LiH³⁺ at a bond length of 1.5 in a magnetic field of 50, m = −1: a lower bound from the local energy, built term by term

An electron moves around two fixed nuclei on the z axis: A, of charge 3, at z = −0.75, and B, of charge 1, at z = 0.75. Its distances are a from A, b from B and ρ from the axis. A magnetic field of strength 50 is parallel to z. In the symmetric gauge, and with spin left out, it adds 50²/8 times the squared distance from the axis, and 50/2 times the angular momentum about it. E is the lowest level with angular momentum −1 about the z axis. In atomic units, without the constant Coulomb energy between A and B,
  H = −∇²/2 + V, with V = −3/a − 1/b − 25 + 625ρ²/2.
A large variational calculation gives E ≈ 16.2478 (computed), and the continuum for this symmetry starts at 25. The task is to prove a lower bound without a basis set.

Use the prolate spheroidal coordinates λ = 2(a + b)/3 and μ = 2(a − b)/3, and let p = λ² − μ², so that λ ≥ 1, −1 ≤ μ ≤ 1 and V = 5625(1 − μ²)(λ² − 1)/32 − 25 − 16λ/(3p) + 8μ/(3p). The lowest state is unique and has no nodes beyond those that its symmetry forces, so it is χ times a function of λ and μ, where χ = x − iy. As ∇²χ = 0, ∇²(χf) = χΔf, where Δf = ∇²f + 2∇χ·∇f/χ. Then
  |∇λ|² = 16(λ² − 1)/(9p), |∇μ|² = 16(1 − μ²)/(9p), ∇λ·∇μ = 0, Δλ = 64λ/(9p), Δμ = −64μ/(9p).

The local energy of φ = χ exp(−S) is
  W = Hφ/φ = V + ΔS/2 − |∇S|²/2.
For any state ψ of this form, integration by parts gives ⟨ψ|H − W|ψ⟩ = ∫|∇ψ − ψ∇φ/φ|²/2 ≥ 0, so E ≥ inf W (Barta's inequality). Here S must be finite inside the region. It may have cusps, but no kink across a surface, which would add a delta function to W. W is concave in the coefficients of S, so optimizing them is a convex problem with one constraint for each configuration, and only a few constraints are active. Adding a multiple of f to S changes W at the rate Δf/2 − ∇S·∇f. It can raise the best bound by at most its coefficient times the sum of these rates, weighted by the active constraints' Lagrange multipliers. Limits are for ε → 0⁺. Where W diverges, the constraint is that its leading coefficient is not negative, and the rates are those of that coefficient. The rates use the printed coefficients. Multipliers and optimized values are only computed. The multipliers add up to 1, apart from those where W diverges, and negligible ones are left out. “Proved” means that W ≥ the bound, with its denominators cleared, was verified rigorously for all configurations by Bernstein subdivision. Proved bounds are rounded down, and the gaps and their percentages come from the bounds and E as printed.

Start with S = αλ + βμ, for which
  W = −8α²(λ² − 1)/(9p) − 8β²(1 − μ²)/(9p) + 5625(1 − μ²)(λ² − 1)/32 − 25 + 16(2α − 3)λ/(9p) + 8(3 − 4β)μ/(9p).
With β = 0.7 and α = 2, E ≥ −29 is proved, which leaves a gap of 45 to the computed E.
At the optimum, the active constraints are:
  (1) λ = 1/ε + 1, μ = 1 (far away, on the axis, on the side of B): W → −8α²/9 − 25, multiplier 0.38
  (2) λ = 1.5, μ = −1 (on the axis, 0.38 from A): W = −8α²/9 + 64α/15 + 128β/45 − 503/15, multiplier 0.31
  (3) λ = 1.5, μ = 1 (on the axis, 0.38 from B): W = −8α²/9 + 64α/15 − 128β/45 − 439/15, multiplier 0.31
Constraint (2) lies on μ = −1, where
  W = −8α²/9 − 25 + 8(4β − 3)/(9(λ² − 1)) + 16(2α − 3)λ/(9(λ² − 1)).

Each new term comes from a scan of simple ones, with constants sized from the variational wave function. Every candidate in turn is added, with all the coefficients roughly optimized, and one is picked by how much of the gap it closes, with a penalty for a long Δf. The other candidates shown are sampled afterwards, favouring those that gain, but leaving out any that beat it or nearly tie. Pairs of the candidates shown are tried too, though some may be skipped. A pair is kept only if it looks clearly better than those tried that include the term picked and have no tiny coefficient. The search also tries dropping a term that it added earlier, or changing any constant in it. These tries are reported only when they are adopted.

Round 1. About 70 candidates are tried for a term γf, including these:
  f = λμ, Δf = 0.
  f = (1 − μ²)(λ² − 1), Δf = 128/9.
  f = 1/λ², Δf = −32(3/λ⁴ + 1/λ²)/(9p).
  f = λ²(1 − μ²), Δf = −32(1 − 4λ² − μ²)/(9p).
With all the coefficients optimized again:
  f | rates at (1), (2), (3) | weighted sum | best γ | bound
  λμ | −3.6, 3.6, −3.6 | −1.4 | no gain (meaning under about 1% of what is left to gain)
  (1 − μ²)(λ² − 1) | 7.1, 7.1, 7.1 | 7.1 | 6.2 | 13
  1/λ² | 0, 0.63, 0.63 | 0.39 | no gain
  λ²(1 − μ²) | 7.1, 13, 13 | 11 | 4.3 | −2
Keep (1 − μ²)(λ² − 1), so that S = αλ + βμ + γ(1 − μ²)(λ² − 1).
With γ = 6, β = 0.9 and α = 1.7, E ≥ 13.2 is proved, which leaves a gap of 3.0.
At the optimum, the active constraints are:
  (1) λ = 1.207, μ = −0.85 (0.27 from A): multiplier 1
  (2) λ = 1 + ε, μ = 1 (at B): εW → 16α/9 − 16β/9 − 4/3, multiplier 0.22
  (3) λ = 1, μ = ε − 1 (at A): εW → 16α/9 + 16β/9 − 4, multiplier 0.016

Round 2. About 70 candidates are tried for a term δf, including these:
  f = ln(0.3 + λ²μ²), Δf = (32(λ² − μ²)/(0.3 + λ²μ²) + 64(λ²μ⁴ − λ⁴μ²)/(0.3 + λ²μ²)²)/(9p).
  f = μ²(1 − μ²)(λ² − 1)/λ, Δf = −32(1/λ − μ²/λ³ − λ − 12μ²/λ + μ⁴/λ³ + 9λμ² + 15μ⁴/λ − 12λμ⁴)/(9p).
  f = 1/λ².
  f = 1/(2 + λ + μ), Δf = (64(μ − λ)/(2 + λ + μ)² + 32(λ² − μ²)/(2 + λ + μ)³)/(9p).
With all the coefficients optimized again:
  f | rates at (1), (2), (3) | weighted sum | best δ | bound
  ln(0.3 + λ²μ²) | −2.0, 0, 0 | −2 | −0.78 | 13.96
  μ²(1 − μ²)(λ² − 1)/λ | −1.0, 0, 0 | −1 | −1.0 | 14.21
  1/λ² | 2.1, −3.6, −3.6 | 1.3 | 0.30 | 13.62
  1/(2 + λ + μ) | 0.15, 0, −0.89 | 0.14 | 2.4 | 13.61
Keep μ²(1 − μ²)(λ² − 1)/λ, so that S = αλ + βμ + γ(1 − μ²)(λ² − 1) + δμ²(1 − μ²)(λ² − 1)/λ.
With δ = −1, γ = 6.5, β = 0.78 and α = 1.66, E ≥ 14.1 is proved, which leaves a gap of 2.1.
At the optimum, the active constraints are:
  (1) λ = 1.204, μ = −0.88 (0.24 from A): multiplier 0.81
  (2) λ = 1.26, μ = 1 (on the axis, 0.20 from B): multiplier 0.1
  (3) λ = 1.33, μ = −0.6 (0.55 from A): multiplier 0.09
Constraint (2) lies on μ = 1, where
  W = 64δ/(9λ) − 8α²/9 + 64γ/9 − 25 + 8(3 − 4β)/(9(λ² − 1)) + 16(2α − 3)λ/(9(λ² − 1)).

Round 3. About 60 candidates are tried for a term ηf, including these:
  f = μ³, Δf = 32(μ − 3μ³)/(3p).
  f = ln(λ² + μ²), Δf = 32(2 + 3λ² + 3μ²)/(9(λ² + μ²)²).
  f = μ⁴/λ, Δf = 32(6μ²/λ − μ⁴/λ³ − 15μ⁴/λ)/(9p).
  f = 1/λ².
  f = λμ³, Δf = 32λ(3μ − 7μ³)/(9p).
One more from the sample is left out, because its weighted sum of rates is unreliable.
With all the coefficients optimized again:
  f | rates at (1), (2), (3) | weighted sum | best η | bound
  μ³ | 1.5, −18, −5.9 | −1.1 | −0.22 | 14.47
  ln(λ² + μ²) | −0.54, −0.28, −8.5 | −1.2 | −1.2 | 14.81
  μ⁴/λ | −0.54, −21, 4.7 | −2.1 | −0.11 | 14.30
  1/λ² | 1.1, −2.6, 8.3 | 1.4 | 0.32 | 14.60
  λμ³ | 1.5, −18, −6.0 | −1.1 | −0.13 | 14.34
Keep ln(λ² + μ²), so that S = αλ + βμ + γ(1 − μ²)(λ² − 1) + δμ²(1 − μ²)(λ² − 1)/λ + η ln(λ² + μ²).
With η = −1, δ = −1.4, γ = 6.64, β = 0.5 and α = 2.5, E ≥ 14.76 is proved, which leaves a gap of 1.5.
At the optimum, the active constraints are:
  (1) λ = 1.165, μ = −0.8 (0.27 from A): multiplier 0.82
  (2) λ = 1.5, μ = −1 (on the axis, 0.38 from A): multiplier 0.17
  (3) λ = 1.9, μ = −0.5 (1.1 from A): multiplier 0.01

Round 4. About 60 candidates are tried for a term ζf, including these:
  f = ln(0.2 + λ + μ), Δf = (64(λ − μ)/(0.2 + λ + μ) + 16(μ² − λ²)/(0.2 + λ + μ)²)/(9p).
  f = μ²/λ, Δf = 32(1/λ − μ²/λ³ − 6μ²/λ)/(9p).
  f = 1/(0.5 + λ + μ), Δf = (64(μ − λ)/(0.5 + λ + μ)² + 32(λ² − μ²)/(0.5 + λ + μ)³)/(9p).
Two more from the sample are left out, because their weighted sums of rates are unreliable.
With all the coefficients optimized again:
  f | rates at (1), (2), (3) | weighted sum | best ζ | bound
  ln(0.2 + λ + μ) | −3.2, 4.3, −21 | −2.1 | −0.12 | 15.08
  μ²/λ | 1.6, −3.9, 5.7 | 0.71 | 0.29 | 15.03
  1/(0.5 + λ + μ) | 3.1, −2.5, 9.3 | 2.2 | 0.15 | 15.14
Keep 1/(0.5 + λ + μ), so that S = αλ + βμ + γ(1 − μ²)(λ² − 1) + δμ²(1 − μ²)(λ² − 1)/λ + η ln(λ² + μ²) + ζ/(0.5 + λ + μ).
With ζ = 0.15, η = −1.1, δ = −1.4, γ = 6.59, β = 0.71 and α = 2.74, E ≥ 15.11 is proved, which leaves a gap of 1.1.

In all, S = 2.74λ + 0.71μ + 6.59(1 − μ²)(λ² − 1) − 1.4μ²(1 − μ²)(λ² − 1)/λ − 1.1 ln(λ² + μ²) + 0.15/(0.5 + λ + μ)
gives E ≥ 15.11. The gap is 2.5% of the first one, and 13% of the binding energy. Optimized, all the terms give 15.14, and leaving out one that was added earlier would give:
  without (1 − μ²)(λ² − 1): −25
  without μ²(1 − μ²)(λ² − 1)/λ: 13.8
  without ln(λ² + μ²): 14.28